Bounding H² instead of H: the Majorana–Hubbard model on a graph of six sites and seven bonds

The γᵢ are Hermitian, with γᵢγⱼ + γⱼγᵢ = 2δᵢⱼ, and act on 8 states, of both fermion parities. A string is a Hermitian product such as iγ₁γ₂, and squares to 1. Enclose the lowest eigenvalue E₀ of
  (a) H = iγ₁γ₂ + iγ₁γ₃ + 2iγ₂γ₄ + iγ₃γ₄ + iγ₃γ₅ + iγ₄γ₅ + iγ₄γ₆ + γ₁γ₂γ₃γ₄
  (b) H = 2iγ₁γ₂ + iγ₁γ₃ + 2iγ₂γ₄ − iγ₃γ₄ − iγ₃γ₅ + iγ₄γ₅ − iγ₄γ₆ − 2γ₁γ₂γ₃γ₄

Bounds are rounded outwards (lower ones down, upper ones up). Percentages come from the rounded numbers as printed.

(a) A sum Σ aP of mutually anticommuting strings squares to Σ a², so it is at least −√(Σ a²). Splitting the terms into such groups,
  iγ₁γ₂ + iγ₁γ₃ ≥ −√(1 + 1) = −√2
  2iγ₂γ₄ + iγ₃γ₄ + iγ₄γ₅ + iγ₄γ₆ ≥ −√(4 + 1 + 1 + 1) = −√7
  γ₁γ₂γ₃γ₄ + iγ₃γ₅ ≥ −√(1 + 1) = −√2
and E₀ ≥ −2√2 − √7 ≥ −5.4742.

In H², only commuting pairs leave cross terms:
  2(iγ₁γ₂)(iγ₃γ₄) = −2γ₁γ₂γ₃γ₄
  2(iγ₁γ₂)(iγ₃γ₅) = −2γ₁γ₂γ₃γ₅
  2(iγ₁γ₂)(iγ₄γ₅) = −2γ₁γ₂γ₄γ₅
  2(iγ₁γ₂)(iγ₄γ₆) = −2γ₁γ₂γ₄γ₆
  2(iγ₁γ₂)(γ₁γ₂γ₃γ₄) = −2iγ₃γ₄
  2(iγ₁γ₃)(2iγ₂γ₄) = 4γ₁γ₂γ₃γ₄
  2(iγ₁γ₃)(iγ₄γ₅) = −2γ₁γ₃γ₄γ₅
  2(iγ₁γ₃)(iγ₄γ₆) = −2γ₁γ₃γ₄γ₆
  2(iγ₁γ₃)(γ₁γ₂γ₃γ₄) = 2iγ₂γ₄
  2(2iγ₂γ₄)(iγ₃γ₅) = 4γ₂γ₃γ₄γ₅
  2(2iγ₂γ₄)(γ₁γ₂γ₃γ₄) = 4iγ₁γ₃
  2(iγ₃γ₄)(γ₁γ₂γ₃γ₄) = −2iγ₁γ₂
  2(iγ₃γ₅)(iγ₄γ₆) = 2γ₃γ₄γ₅γ₆
So H² = 11 + 2γ₁γ₂γ₃γ₄ − 2γ₁γ₂γ₃γ₅ − 2γ₁γ₂γ₄γ₅ − 2γ₁γ₂γ₄γ₆ − 2iγ₃γ₄ − 2γ₁γ₃γ₄γ₅ − 2γ₁γ₃γ₄γ₆ + 2iγ₂γ₄ + 4γ₂γ₃γ₄γ₅ + 4iγ₁γ₃ − 2iγ₁γ₂ + 2γ₃γ₄γ₅γ₆. Shifting H cancels iγ₁γ₃: (H − 2)² = 15 − 2γ₁γ₂γ₃γ₄ − 2γ₁γ₂γ₃γ₅ − 2γ₁γ₂γ₄γ₅ − 2γ₁γ₂γ₄γ₆ − 6iγ₃γ₄ − 6iγ₁γ₂ − 2γ₁γ₃γ₄γ₅ − 2γ₁γ₃γ₄γ₆ − 6iγ₂γ₄ + 4γ₂γ₃γ₄γ₅ − 4iγ₄γ₅ − 4iγ₃γ₅ + 2γ₃γ₄γ₅γ₆ − 4iγ₄γ₆.

Grouping again,
  −6iγ₁γ₂ − 2γ₁γ₃γ₄γ₅ + 4γ₂γ₃γ₄γ₅ ≤ √(36 + 4 + 16) = 2√14
  −6iγ₂γ₄ − 6iγ₃γ₄ − 4iγ₄γ₅ − 4iγ₄γ₆ ≤ √(36 + 36 + 16 + 16) = 2√26
  −2γ₁γ₂γ₃γ₄ − 4iγ₃γ₅ − 2γ₁γ₂γ₄γ₅ ≤ √(4 + 16 + 4) = 2√6
  −2γ₁γ₃γ₄γ₆ + 2γ₃γ₄γ₅γ₆ ≤ √(4 + 4) = 2√2
  −2γ₁γ₂γ₃γ₅ − 2γ₁γ₂γ₄γ₆ ≤ 4 (term by term)
Thus (H − 2)² ≤ 19 + 2√2 + 2√6 + 2√14 + 2√26 and E₀ ≥ −4.664.

For an upper bound, start from the uniform mixture with iγ₂γ₄ = iγ₃γ₅ = −1. With c = cos θ and s = sin θ, U = exp(iθG/2) has U†PU = cP + i·sPG if P anticommutes with G. Apply U in turn for
  G = iγ₁γ₄, c₁ = 15/17, s₁ = 8/17
  G = iγ₄γ₅, c₂ = 15/17, s₂ = −8/17
  G = iγ₃γ₄, c₃ = 12/13, s₃ = 5/13
  G = iγ₂γ₆, c₄ = 24/25, s₄ = −7/25
Only products of the fixed strings have nonzero means in the starting state, so ⟨iγ₁γ₂⟩ = −s₁c₄ = −192/425, ⟨iγ₁γ₃⟩ = 0, ⟨iγ₂γ₄⟩ = −c₁c₂c₃c₄ = −2592/3757, ⟨iγ₃γ₄⟩ = s₂ = −8/17, ⟨iγ₃γ₅⟩ = −c₂c₃ = −180/221, ⟨iγ₄γ₅⟩ = −c₂s₃ = −75/221, ⟨iγ₄γ₆⟩ = c₁c₂c₃s₄ = −756/3757, ⟨γ₁γ₂γ₃γ₄⟩ = s₁s₂c₄ = −1536/7225. This gives ⟨H⟩ = −192/425 + 2·(−2592/3757) − 8/17 − 180/221 − 75/221 − 756/3757 − 1536/7225 ≤ −3.8698.

Hence −4.664 ≤ E₀ ≤ −3.8698, a gap of 21% of the trial energy's depth below the spectrum's mean (at 0). Numerically (uncertified) E₀ ≈ −4.4659, so the upper bound has 75% of the slack.

(b) Grouping the terms,
  2iγ₁γ₂ + 2iγ₂γ₄ ≥ −√(4 + 4) = −2√2
  iγ₁γ₃ − iγ₃γ₄ − iγ₃γ₅ ≥ −√(1 + 1 + 1) = −√3
  −2γ₁γ₂γ₃γ₄ + iγ₄γ₅ − iγ₄γ₆ ≥ −√(4 + 1 + 1) = −√6
and E₀ ≥ −2√2 − √3 − √6 ≥ −7.0100.

The cross terms are
  2(2iγ₁γ₂)(−iγ₃γ₄) = 4γ₁γ₂γ₃γ₄
  2(2iγ₁γ₂)(−iγ₃γ₅) = 4γ₁γ₂γ₃γ₅
  2(2iγ₁γ₂)(iγ₄γ₅) = −4γ₁γ₂γ₄γ₅
  2(2iγ₁γ₂)(−iγ₄γ₆) = 4γ₁γ₂γ₄γ₆
  2(2iγ₁γ₂)(−2γ₁γ₂γ₃γ₄) = 8iγ₃γ₄
  2(iγ₁γ₃)(2iγ₂γ₄) = 4γ₁γ₂γ₃γ₄
  2(iγ₁γ₃)(iγ₄γ₅) = −2γ₁γ₃γ₄γ₅
  2(iγ₁γ₃)(−iγ₄γ₆) = 2γ₁γ₃γ₄γ₆
  2(iγ₁γ₃)(−2γ₁γ₂γ₃γ₄) = −4iγ₂γ₄
  2(2iγ₂γ₄)(−iγ₃γ₅) = −4γ₂γ₃γ₄γ₅
  2(2iγ₂γ₄)(−2γ₁γ₂γ₃γ₄) = −8iγ₁γ₃
  2(−iγ₃γ₄)(−2γ₁γ₂γ₃γ₄) = −4iγ₁γ₂
  2(−iγ₃γ₅)(−iγ₄γ₆) = 2γ₃γ₄γ₅γ₆
So H² = 17 + 8γ₁γ₂γ₃γ₄ + 4γ₁γ₂γ₃γ₅ − 4γ₁γ₂γ₄γ₅ + 4γ₁γ₂γ₄γ₆ + 8iγ₃γ₄ − 2γ₁γ₃γ₄γ₅ + 2γ₁γ₃γ₄γ₆ − 4iγ₂γ₄ − 4γ₂γ₃γ₄γ₅ − 8iγ₁γ₃ − 4iγ₁γ₂ + 2γ₃γ₄γ₅γ₆.

Grouping again,
  −4iγ₁γ₂ − 4iγ₂γ₄ + 2γ₁γ₃γ₄γ₆ ≤ √(16 + 16 + 4) = 6
  −8iγ₁γ₃ + 8iγ₃γ₄ − 4γ₁γ₂γ₄γ₅ + 4γ₁γ₂γ₄γ₆ ≤ √(64 + 64 + 16 + 16) = 4√10
  8γ₁γ₂γ₃γ₄ + 4γ₁γ₂γ₃γ₅ − 2γ₁γ₃γ₄γ₅ − 4γ₂γ₃γ₄γ₅ ≤ √(64 + 16 + 4 + 16) = 10
  2γ₃γ₄γ₅γ₆ ≤ 2
Thus H² ≤ 35 + 4√10 and E₀ ≥ −6.9029.

For an upper bound, start from the state with iγ₁γ₂ = −1, iγ₃γ₅ = iγ₄γ₆ = 1. Apply U in turn for
  G = iγ₃γ₆, c₁ = 3/5, s₁ = 4/5
  G = iγ₁γ₄, c₂ = 4/5, s₂ = −3/5
  G = iγ₅γ₆, c₃ = 12/13, s₃ = 5/13
Then ⟨iγ₁γ₂⟩ = −c₂ = −4/5, ⟨iγ₁γ₃⟩ = s₁s₂ = −12/25, ⟨iγ₂γ₄⟩ = s₂ = −3/5, ⟨iγ₃γ₄⟩ = s₁c₂ = 16/25, ⟨iγ₃γ₅⟩ = c₁c₃ = 36/65, ⟨iγ₄γ₅⟩ = −c₁c₂s₃ = −12/65, ⟨iγ₄γ₆⟩ = c₁c₂c₃ = 144/325, ⟨γ₁γ₂γ₃γ₄⟩ = s₁ = 4/5. This gives ⟨H⟩ = 2·(−4/5) − 12/25 + 2·(−3/5) − 16/25 − 36/65 − 12/65 − 144/325 − 2·(4/5) = −2178/325 ≤ −6.7015.

Hence −6.9029 ≤ E₀ ≤ −6.7015, a gap of 3.0% of the trial energy's depth below the spectrum's mean (at 0). Numerically E₀ ≈ −6.8070, so the upper bound has 52% of the slack.